Weighted Anderson clusters for the spin-½ Heisenberg chain of corner-sharing hexagons

Each cell n ∈ ℤ has spins aₙ, bₙ, cₙ, dₙ and fₙ of length ½ (ħ = 1), and

H = Σₙ [aₙ·bₙ + aₙ·cₙ + dₙ·aₙ₊₁ + fₙ·aₙ₊₁ + 0.75 (bₙ·dₙ + cₙ·fₙ)].

Bound the ground-state energy per cell, e, by sharing each coupling among its copies in a finite cluster, equally and then optimally.

Gaps and percentage ranges come from the printed, rounded bounds, and the ranges are rounded outwards (lower ends down, upper ends up).

If the translates of K add up to H, then e is at least K's lowest level. All bounds are verified and rounded outwards. On the consecutive sites a₁, b₁, c₁, d₁, f₁, a₂ (written a₁…a₂), equal shares give

K = a₁·b₁ + a₁·c₁ + d₁·a₂ + f₁·a₂ + (3/4) (b₁·d₁ + c₁·f₁).

The sectors of K begin at −2.5772 for total spin 0 (5 multiplets), −1.989 for 1 (9), −0.468 for 2 (5) and 1.375 for 3 (1). The lowest is a root of 512λ³ + 1088λ² − 712λ − 297. So e ≥ −2.578.

On a₁…c₂, equal shares give

K = (1/2) (a₁·b₁ + a₂·b₂ + a₁·c₁ + a₂·c₂) + d₁·a₂ + f₁·a₂ + (3/4) (b₁·d₁ + c₁·f₁).

The sectors of K begin at −2.102 for total spin 0 (14 multiplets), −2.254 for 1 (28), −1.684 for 2 (20), −0.666 for 3 (7) and 1.375 for 4 (1). So e ≥ −2.254.

The lowest multiplet has ⟨a₁·b₁⟩ = −0.43 and ⟨a₂·b₂⟩ = −0.29; ⟨a₁·c₁⟩ = −0.43 and ⟨a₂·c₂⟩ = −0.29. To first order, moving part of a positive coupling to a copy with a higher mean raises the level. Optimizing and rounding gives

K = 0.3 a₁·b₁ + 0.7 a₂·b₂ + 0.3 a₁·c₁ + 0.7 a₂·c₂ + d₁·a₂ + f₁·a₂ + 0.75 b₁·d₁ + 0.75 c₁·f₁.

The sectors of K begin at −2.047 for total spin 0, −2.232 for 1, −1.683 for 2, −0.850 for 3 and 1.375 for 4. So e ≥ −2.232. This cluster's −2.230 in the table below uses the shares before rounding.

Matrix-product states of bond dimension χ give e ≤ −1.823 (χ = 2), −2.094 (χ = 4), −2.124 (χ = 8), −2.129 (χ = 16) and −2.130 (χ = 32 to 48). For 13 of the 35 clusters tried, picked by their results, the table has the lower bound with equal shares, that level's total spin, and the bound with optimized shares. A gap is the distance to −2.130 as a fraction of |e| ≈ 2.130.

cluster | spins | states | equal shares | total spin | gap | optimized | gap | time
a₁…a₂ | 6 | 64 | −2.578 | 0 | 21% | −2.578 | 21% | 0.01 s
b₁…c₂ | 7 | 128 | −2.363 | ½ | 11% | −2.363 | 11% | 0.01 s
a₁…c₂ | 8 | 256 | −2.254 | 1 | 5.8% | −2.230 | 4.7% | 0.03 s
b₁…d₂ | 8 | 256 | −2.330 | 0 | 9.4% | −2.330 | 9.4% | 0.01 s
c₁…f₂ | 8 | 256 | −2.330 | 0 | 9.4% | −2.330 | 9.4% | 0.01 s
d₁…a₃ | 8 | 256 | −2.254 | 1 | 5.8% | −2.230 | 4.7% | 0.02 s
f₁…b₃ | 8 | 256 | −2.399 | 0 | 13% | −2.370 | 11% | 0.04 s
b₁…f₂ | 9 | 512 | −2.205 | ½ | 3.5% | −2.205 | 3.5% | 0.01 s
a₁…f₂ | 10 | 1024 | −2.414 | 0 | 13% | −2.205 | 3.5% | 0.1 s
a₁…a₃ | 11 | 2048 | −2.304 | ½ | 8.2% | −2.180 | 2.3% | 0.05 s
b₁…c₃ | 12 | 4096 | −2.221 | 1 | 4.3% | −2.177 | 2.2% | 0.1 s
a₁…c₃ | 13 | 8192 | −2.244 | ½ | 5.4% | −2.174 | 2.1% | 0.5 s
b₁…f₃ | 14 | 16384 | −2.218 | 0 | 4.1% | −2.170 | 1.9% | 1 s

So −2.170 ≤ e ≤ −2.130. The lower bound comes from the row b₁…f₃, by a separate certificate that is not printed. The cluster f₁…b₃, which cuts d₁·a₂, c₁·f₁ on the left and a₃·c₃, b₃·d₃ on the right, leaves an optimized gap of 0.240, which is 2.4 times the 0.100 of a₁…c₂, which cuts d₀·a₁, f₀·a₁ on the left and b₂·d₂, c₂·f₂ on the right. On a₁…a₃ optimizing gains 0.124. With the rest kept equal, reweighting aₙ·bₙ, aₙ·cₙ, dₙ·aₙ₊₁ and fₙ·aₙ₊₁ alone recovers over 99.9% of the unrounded gain; bₙ·dₙ and cₙ·fₙ alone, under 0.1%.

On b₁…f₃, the rounded shares below, listed from left to right, prove e ≥ −2.171. This cluster's −2.170 in the table above uses the shares before rounding. At the optimum, some state of the lowest level gives all copies of a term one mean. The means are uncertified.

term | copies' means at equal shares | new shares | common mean at the optimum | trial state
aₙ·bₙ | −0.39, −0.29 | 0.58, 0.42 | −0.340 | −0.337
aₙ·cₙ | −0.39, −0.29 | 0.58, 0.42 | −0.340 | −0.337
dₙ·aₙ₊₁ | −0.29, −0.39 | 0.42, 0.58 | −0.340 | −0.337
fₙ·aₙ₊₁ | −0.29, −0.39 | 0.42, 0.58 | −0.340 | −0.337
bₙ·dₙ | −0.64, −0.43, −0.64 | 0.11, 0.53, 0.11 | −0.539 | −0.522
cₙ·fₙ | −0.64, −0.43, −0.64 | 0.11, 0.53, 0.11 | −0.539 | −0.522

The classical energy is −1.375, so fluctuations deepen it by 54.9 to 57.9%. Linear spin-wave theory gives −2.0479, above [−2.170, −2.130].

With coupling J on bₙ·dₙ and cₙ·fₙ, the cluster a₁…c₂ has these rounded best shares. The upper bounds use χ ≤ 16.

J | equal-share bound | shares of aₙ·bₙ | aₙ·cₙ | e ≥ | e ≤
0.375 | −1.918 | 0.25, 0.75 | 0.25, 0.75 | −1.840 | −1.766
1.125 | −2.658 | 0.48, 0.52 | 0.48, 0.52 | −2.657 | −2.539
1.5 | −3.114 | 0.6, 0.4 | 0.6, 0.4 | −3.105 | −2.981
2.25 | −4.117 | 0.75, 0.25 | 0.75, 0.25 | −4.047 | −3.929